Order of two Bloch levels at k = (0, 0, 1/2) in a base-centred monoclinic lattice with space group C2

A particle in the infinite continuum has H = −∇² + V, with

V = −1.5 C₁ + C₂ + C₃
C₁ = cos x cos y
C₂ = cos z
C₃ = cos(x − z) sin y

The coordinates are the phases bᵢ·r of the conventional cell's reciprocal basis, so ∇² = ∂x² + 0.5∂x∂z + 0.75∂y² + 2∂z², with energies in units of ħ²b₁²/2m. Reciprocal vectors G = (h, j, l) have integer entries with h + j even, and |G|² = h² + 0.5hl + 0.75j² + 2l².

At Bloch vector k = (0, 0, 1/2), sector A is odd under (x, y, z) → (−x, y, −z). Sector B is even under (−x, y, −z). Bound their lowest levels, E_A and E_B, and Δ = E_B − E_A.

Bounds are rounded outwards (lower ones down, upper ones up), and each term in a sum's upper bound is rounded up. Percentages and bounds on Δ come from the printed numbers.

Term by term V ≥ −(1.5×1 + 1×1 + 1×1) = −3.5, and subdividing the cell proves V ≥ v = −2.81.

Sector A has symmetrized waves of kinetic energy 0.5, 2, 2, …, of which six are needed.

function | kinetic energy t | mean square
f₁ = sin(z/2) | 0.5 | 1/2
f₂ = sin(x − z/2) sin y | 2 | 1/4
f₃ = sin(x − z/2) cos y | 2 | 1/4
f₄ = sin(x + z/2) cos y | 2.5 | 1/4
f₅ = sin(3z/2) | 4.5 | 1/2
f₆ = sin(x − 3z/2) sin y | 5.5 | 1/4

C₁f₁ = −(1/2) f₃ + (1/2) f₄
C₂f₁ = −(1/2) f₁ + (1/2) f₅
C₃f₁ = (1/2) f₂ − (1/2) f₆
Vf₁ = −0.5 f₁ + 0.5 f₂ + 0.75 f₃ − 0.75 f₄ + 0.5 f₅ − 0.5 f₆

So f₁ has energy θ = 0.5 − 0.5 = 0, and squared couplings (after normalization) w₂ = 0.5²/2 = 0.125, w₃ = 0.75²/2 = 0.28125, w₄ = 0.75²/2 = 0.28125, w₅ = 0.5² = 0.25 and w₆ = 0.5²/2 = 0.125. Orthogonal to f₁, H ≥ t + v ≥ 2 − 2.81 = −0.81. By the Schur complement, any E below −0.81 with Σ w/(t + v − E) ≤ θ − E is a lower bound. At E = −1.28 the sum is 0.40625/0.47 + 0.28125/0.97 + 0.25/2.97 + 0.125/3.97 ≤ 0.865 + 0.290 + 0.085 + 0.032 = 1.272, and θ − E = 1.28, so E_A ≥ −1.28. Temple's inequality gives nothing from f₁, since −0.81, the bound on the sector's second level, doesn't exceed θ. V averages 0 in f₃, so f₁ + u f₃ has energy (0.75 u + u²)/(1 + 0.5 u²), and u = −0.35 gives E_A ≤ −0.13.

Sector B starts at t = 0.5, 2, 2, …, of which six are needed.

function | t | mean square
g₁ = cos(z/2) | 0.5 | 1/2
g₂ = cos(x − z/2) cos y | 2 | 1/4
g₃ = cos(x − z/2) sin y | 2 | 1/4
g₄ = cos(x + z/2) cos y | 2.5 | 1/4
g₅ = cos(3z/2) | 4.5 | 1/2
g₆ = cos(x − 3z/2) sin y | 5.5 | 1/4

C₁g₁ = (1/2) g₂ + (1/2) g₄
C₂g₁ = (1/2) g₁ + (1/2) g₅
C₃g₁ = (1/2) g₃ + (1/2) g₆
Vg₁ = 0.5 g₁ − 0.75 g₂ + 0.5 g₃ − 0.75 g₄ + 0.5 g₅ + 0.5 g₆

Here θ = 0.5 + 0.5 = 1, and w₂ = 0.75²/2 = 0.28125, w₃ = 0.5²/2 = 0.125, w₄ = 0.75²/2 = 0.28125, w₅ = 0.5² = 0.25 and w₆ = 0.5²/2 = 0.125. E must stay below 2 − 2.81 = −0.81. At E = −1.07 the sum is 0.40625/0.26 + 0.28125/0.76 + 0.25/2.76 + 0.125/3.76 ≤ 1.563 + 0.371 + 0.091 + 0.034 = 2.059, and θ − E = 2.07, so E_B ≥ −1.07. Temple fails, as −0.81 ≤ θ. V averages 0 in g₂, so g₁ + u g₂ has energy (1 − 0.75 u + u²)/(1 + 0.5 u²), and u = 0.61 gives E_B ≤ 0.78.

So far −0.94 ≤ Δ ≤ 2.06, which leaves the order open. Now let P project on a sector's n functions of least kinetic energy, listed above or not. Ritz's upper bound ignores the rest. Schur's lower bound keeps the couplings to them, but lowers V to −2.81 among them. Aronszajn's lowers W = V + 2.81 ≥ 0 to WP(PWP)⁻¹PW, and also bounds the second level, which Temple's inequality needs.

sector | n | Ritz (upper) | Schur | Aronszajn | Temple | (upper − best lower)/splitting | time
A | 1 | 0.00 | −1.28 | −1.08 | no bound | 112% | 4 ms
A | 3 | −0.18 | −0.99 | −0.81 | no bound | 65% | 4 ms
A | 7 | −0.34 | −0.54 | −0.51 | −0.72 | 18% | 5 ms
A | 17 | −0.4359 | −0.4430 | −0.4424 | −0.4613 | 0.67% | 5 ms
A | 39 | −0.44029 | −0.44099 | −0.44097 | −0.44458 | 0.070% | 9 ms
A | 86 | −0.4408542 | −0.4408565 | −0.4408565 | −0.4408823 | 0.00024% | 19 ms
B | 1 | 1.00 | −1.07 | −0.92 | no bound | 199% | 8 ms
B | 3 | 0.69 | −0.57 | −0.42 | no bound | 115% | 4 ms
B | 7 | 0.62 | 0.37 | 0.39 | −0.67 | 24% | 4 ms
B | 17 | 0.5287 | 0.5232 | 0.5234 | 0.4900 | 0.55% | 5 ms
B | 39 | 0.52547 | 0.52486 | 0.52488 | 0.51870 | 0.061% | 8 ms
B | 86 | 0.5249888 | 0.5249861 | 0.5249861 | 0.5249264 | 0.00028% | 15 ms

Hence 0.9658403 ≤ Δ ≤ 0.9658453, and A is lower. Among all the levels at this k (uncertified), E_A is band 1 and E_B is band 2.

First-order perturbation theory gives Δ = 1. Second order gives 0 − 0.40625/1.5 − 0.28125/2 − 0.25/4 − 0.125/5 ≈ −0.499 for A, which is provably too low, by about 6.0% of |Δ|. For B it gives 1 − 0.40625/1.5 − 0.28125/2 − 0.25/4 − 0.125/5 ≈ 0.501, which is provably too low, by about 2.5% of |Δ|.

Against E_A ≈ −0.4409, at n = 7 the Ritz value, −0.3405, is 0.1004 too high and the Schur bound, −0.5312, is 0.0903 too low. The omitted part of the state has mean kinetic energy 5.0 and mean potential −0.6 (uncertified), where the bound assumes −2.81. Giving every omitted function the least of their kinetic energies, 4, makes the Schur bound −0.6268, which multiplies its error by 2.1. Using the floor −3.5 instead makes the Schur bound −0.5999, which multiplies its error by 1.8.